H₂⁺ at a bond length of 1 in a spheroidal cavity, lowest σu state: a lower bound from the local energy, built term by term

An electron moves around two fixed nuclei on the z axis: A, of charge 1, at z = −0.5, and B, of charge 1, at z = 0.5. Its distances are a from A and b from B. A hard wall confines it to a + b ≤ 2. E is the lowest level with angular momentum 0 about the z axis that is odd in z. In atomic units, without the constant Coulomb energy between A and B,
  H = −∇²/2 + V, with V = −1/a − 1/b.
A large variational calculation gives E ≈ 6.7780 (computed). The task is to prove a lower bound without a basis set.

Use the prolate spheroidal coordinates λ = a + b and μ = a − b, and let p = λ² − μ², so that 1 ≤ λ ≤ 2, −1 ≤ μ ≤ 1 and V = −4λ/p. The lowest state is unique and has no nodes beyond those that its symmetry forces, so it is χ times a function of λ and μ that is even in μ, where χ = z. As ∇²χ = 0, ∇²(χf) = χΔf, where Δf = ∇²f + 2∇χ·∇f/χ. Then
  |∇λ|² = 4(λ² − 1)/p, |∇μ|² = 4(1 − μ²)/p, ∇λ·∇μ = 0, Δλ = 16λ/p − 8/(λp), Δμ = 8/(μp) − 16μ/p.

The local energy of φ = χ exp(−S) is
  W = Hφ/φ = V + ΔS/2 − |∇S|²/2.
For any state ψ of this form, integration by parts gives ⟨ψ|H − W|ψ⟩ = ∫|∇ψ − ψ∇φ/φ|²/2 ≥ 0, so E ≥ inf W (Barta's inequality). Here S must be finite inside the region. It may have cusps, but no kink across a surface, which would add a delta function to W. W is concave in the coefficients of S, so optimizing them is a convex problem with one constraint for each configuration, and only a few constraints are active. Adding a multiple of f to S changes W at the rate Δf/2 − ∇S·∇f. It can raise the best bound by at most its coefficient times the sum of these rates, weighted by the active constraints' Lagrange multipliers. Limits are for ε → 0⁺. Where W diverges, the constraint is that its leading coefficient is not negative, and the rates are those of that coefficient. The rates use the printed coefficients. Multipliers and optimized values are only computed. The multipliers add up to 1, apart from those where W diverges, and negligible ones are left out. “Proved” means that W ≥ the bound, with its denominators cleared, was verified rigorously for all configurations by Bernstein subdivision. Proved bounds are rounded down, and the gaps and their percentages come from the bounds and E as printed.

Start with S = αλ + β ln(2 − λ), for which
  W = −4α/(λp) + 4(2α − 1)λ/p + 4β/(λp(2 − λ)) − 8βλ/(p(2 − λ)) − 2β(λ² − 1)/(p(2 − λ)²) − 2(α − β/(2 − λ))²(λ² − 1)/p.
With β = −1 and α = 1, E ≥ 4 is proved, which leaves a gap of 2.8 to the computed E.
At the optimum, the active constraints are:
  (1) λ = 1.57, μ = 0 (in the midplane): multiplier 0.51
  (2) λ = 1, μ = 0 (between A and B, in the midplane): W = 4α − 4β − 4, multiplier 0.49
  (3) λ = 2 − ε, μ = 1 (at the wall, on the axis, 0.50 from B): ε²W → −2β² − 2β, multiplier 0.32
Constraint (1) lies on μ = 0, where
  W = −4α/λ³ + 4(2α − 1)/λ + 4β/(λ³(2 − λ)) − 8β/(λ(2 − λ)) − 2β(λ² − 1)/(λ²(2 − λ)²) − 2(α − β/(2 − λ))²(λ² − 1)/λ².

Each new term comes from a scan of simple ones, with constants sized from the variational wave function. Every candidate in turn is added, with all the coefficients roughly optimized, and one is picked by how much of the gap it closes, with a penalty for a long Δf. The other candidates shown are sampled afterwards, favouring those that gain, but leaving out any that beat it or nearly tie. Pairs of the candidates shown are tried too, though some may be skipped. A pair is kept only if it looks clearly better than those tried that include the term picked and have no tiny coefficient. The search also tries dropping a term that it added earlier, or changing any constant in it. These tries are reported only when they are adopted.

Round 1. About 30 candidates are tried for a term γf, including these:
  f = 1/λ, Δf = −8/(λp).
  f = μ², Δf = 8(3 − 5μ²)/p.
  f = ln(λ² + μ²), Δf = 8(2 + 3λ² + 3μ²)/(λ² + μ²)².
  f = λ³, Δf = 24(3λ³ − 2λ)/p.
With all the coefficients optimized again:
  f | rates at (1), (2), (3) | weighted sum | best γ | bound
  1/λ | 2.2, −4, 0 | −0.84 | −0.11 | 4.18
  μ² | 4.9, 12, 0 | 8.4 | 0.31 | 6.23
  ln(λ² + μ²) | −3.9, 20, 0 | 7.8 | 0.56 | 5.45
  λ³ | −17, 12, 0 | −2.8 | no gain (meaning under about 1% of what is left to gain)
Keep μ², so that S = αλ + β ln(2 − λ) + γμ².
With γ = 0.31, β = −1 and α = 0.75, E ≥ 6.22 is proved, which leaves a gap of 0.56.
At the optimum, the active constraints are:
  (1) λ = 1.363, μ = 0.73 (0.32 from B): multiplier 1
  (2) λ = 2 − ε, μ = 1 (at the wall, on the axis, 0.50 from B): ε²W → −2β² − 2β, multiplier 1.6

Round 2. About 30 candidates are tried for a term δf, including these:
  f = ln(2 + μ) + ln(2 − μ), Δf = −24(4 − 7μ² + μ⁴)/((λ² − μ²)(μ² − 4)²).
  f = ln(2.5 − λ), Δf = (8/(λ(2.5 − λ)) − 16λ/(2.5 − λ) − 4(λ² − 1)/(2.5 − λ)²)/p.
  f = ln(1.5 − μ²), Δf = (8(5μ² − 3)/(1.5 − μ²) + 16(μ⁴ − μ²)/(1.5 − μ²)²)/p.
  f = ln(λ), Δf = 4(3 − 1/λ²)/p.
  f = ln(3 − μ²), Δf = (8(5μ² − 3)/(3 − μ²) + 16(μ⁴ − μ²)/(3 − μ²)²)/p.
With all the coefficients optimized again:
  f | rates at (1), (2) | weighted sum | best δ | bound
  ln(2 + μ) + ln(2 − μ) | −0.15, 0 | −0.15 | −0.34 | 6.27
  ln(2.5 − λ) | −1.0, 0 | −1 | −0.52 | 6.66
  ln(1.5 − μ²) | −1.7, 0 | −1.7 | −0.018 | 6.26
  ln(λ) | −0.69, 0 | −0.69 | −0.38 | 6.44
  ln(3 − μ²) | −0.28, 0 | −0.28 | −0.17 | 6.27
Keep ln(2.5 − λ), so that S = αλ + β ln(2 − λ) + γμ² + δ ln(2.5 − λ).
With δ = −0.5, γ = 0.336, β = −0.977 and α = 0.41, E ≥ 6.652 is proved, which leaves a gap of 0.13.
At the optimum, the active constraints are:
  (1) λ = 1.397, μ = 0.73 (0.33 from B): multiplier 0.77
  (2) λ = 1, μ = 0.73 (between A and B, 0.14 from B): multiplier 0.19
  (3) λ = 1.86, μ = 0.7 (0.58 from B): multiplier 0.04
Constraint (2) lies on λ = 1, where
  W = 4γ − 8γ²μ² + 4(3α − 3β + 6γ − 2δ − 3)/(3(1 − μ²)) − 16γμ²/(1 − μ²).

Round 3. About 19 candidates are tried for a term ηf, including these:
  f = ln(0.5 + λ + μ) + ln(0.5 + λ − μ), Δf = (−8/(λ(0.5 + λ + μ)) + 8/(μ(0.5 + λ + μ)) + 16(λ − μ)/(0.5 + λ + μ) + 4(μ² − λ²)/(0.5 + λ + μ)² − 8/(λ(0.5 + λ − μ)) − 8/(μ(0.5 + λ − μ)) + 16(λ + μ)/(0.5 + λ − μ) + 4(μ² − λ²)/(0.5 + λ − μ)²)/p.
  f = μ⁴/λ², Δf = 8(10μ²/λ² − μ⁴/λ⁴ − 15μ⁴/λ²)/p.
  f = 1/λ.
  f = ln(λ² + μ²).
  f = ln(2 + μ) + ln(2 − μ).
With all the coefficients optimized again:
  f | rates at (1), (2), (3) | weighted sum | best η | bound
  ln(0.5 + λ + μ) + ln(0.5 + λ − μ) | −2.32, 13.5, −22.0 | −0.10 | no gain
  μ⁴/λ² | 2.2, 3.7, 2.4 | 2.5 | 0.010 | 6.673
  1/λ | 1.4, −8.6, 7.1 | −0.27 | −0.024 | 6.659
  ln(λ² + μ²) | −1.75, 9.36, −22.1 | −0.45 | −0.025 | 6.664
  ln(2 + μ) + ln(2 − μ) | −0.12, −0.36, −0.14 | −0.17 | −0.38 | 6.715
Keep ln(2 + μ) + ln(2 − μ), so that S = αλ + β ln(2 − λ) + γμ² + δ ln(2.5 − λ) + η(ln(2 + μ) + ln(2 − μ)).
With η = −0.38, δ = −0.54, γ = 0.229, β = −0.9689 and α = 0.3834, E ≥ 6.713 is proved, which leaves a gap of 0.065.
The search went further, but those steps are left out, as each gained little or was not proved.

In all, S = 0.3834λ − 0.9689 ln(2 − λ) + 0.229μ² − 0.54 ln(2.5 − λ) − 0.38(ln(2 + μ) + ln(2 − μ))
gives E ≥ 6.713. The gap is 2.3% of the first one. Optimized, all the terms give 6.715, and leaving out one that was added earlier would give:
  without μ²: 6.41
  without ln(2.5 − λ): 6.27